Temple and Schur bounds for Cr₄ as a cubane

All 4 sites are Cr³⁺ (s = 3/2). H = Σ J Sᵢ·Sⱼ over 6 bonds (model values, cm⁻¹):
J = 22 on 1–2
J = 20 on 1–3, 2–3, 2–4, 3–4
J = 16 on 1–4
Bound E(S), the lowest energy of total spin S, and find the ground state's spin.

Bounds are rounded outwards (lower ones down, upper ones up), and the terms of Schur's sum are rounded up. Errors and differences come from the printed numbers.

With S(…) summing spins, H is H₀ = 16 S₁·S₄ + 20 S(1,4)·S₃ + 20 S(1,3,4)·S₂ plus V = 2 S₁·S₂. If S(1,4) and S(1,3,4) have spins a and b, H₀ has Kambe's levels ε = −2 a(a+1) + 10 S(S+1) − 135. Also 2 S₁·S₂ ≥ −2×(3/2)×(3/2 + 1) = −7.5.

By Weyl, a sector's nth level is at least its nth ε − 7.5; ρ is this bound for n = 2. Its first Kambe state has ⟨H⟩ = η ≥ E, where each bond of V adds J × projection factors × the dot product of the groups it joins. V's squared elements w to other states follow from 6j symbols, and only nonzero ones are listed. Temple gives E ≥ η − Σw/(ρ − η) if η < ρ. The Schur complement gives E ≥ L if L < ρ and Σ w/(ε − 7.5 − L) ≤ η − L.

S = 0, 4 multiplets: (a, b) = (3, 3/2) at ε = −159, (2, 3/2) at −147, (1, 3/2) at −139, (0, 3/2) at −135.
  η = −159 + 2×(4/5)×(−15/4) = −165, and ρ = −154.5.
  To (2, 3/2) at −147: w = 2²×63/80 = 3.15
  Temple: E ≥ −165 − 3.15/10.5 ≥ −165.300.
  Schur: L = −165.292 works, as 3.15/10.792 ≤ 0.2919 ≤ 0.292.

S = 1, 9 multiplets: (a, b) = (3, 3/2) at ε = −139, (3, 5/2) at −139, (2, 1/2) at −127, (2, 3/2) at −127, …
  η = −139 + 2×(4/5)×(−11/4) = −143.4. The lowest ε is degenerate, so Weyl's E ≥ −146.5 stands.

Diagonalization certifies −165.212520 ≤ E(0) ≤ −165.212519. Errors from that upper end, relative to η − E ≈ −165 + 165.212519 = 0.212519, with Schur and Ritz keeping the lowest Kambe states exactly:
  Weyl: ≥ −166.5 (606%)
  Temple: ≥ −165.300 (41%)
  1 state: ≥ −165.292 (37%), ≤ −165 (100%)
  2 states: ≥ −165.2143 (0.84%), ≤ −165.2071 (2.5%)
  3 states: ≥ −165.212567 (0.023%), ≤ −165.21238 (0.065%)
Second-order perturbation theory, −165 − 3.15/12 ≈ −165.263, is too low by 24% of η − E.

For other spins Weyl gives E(2) ≥ −106.5 from (3, 3/2), E(3) ≥ −46.5 from (3, 3/2), E(4) ≥ 33.5 from (3, 5/2), and no less for the rest. So S = 0 is lowest, by between −146.5 + 165.212519 = 18.712519 and −143.4 + 165.21252 = 21.81252 cm⁻¹.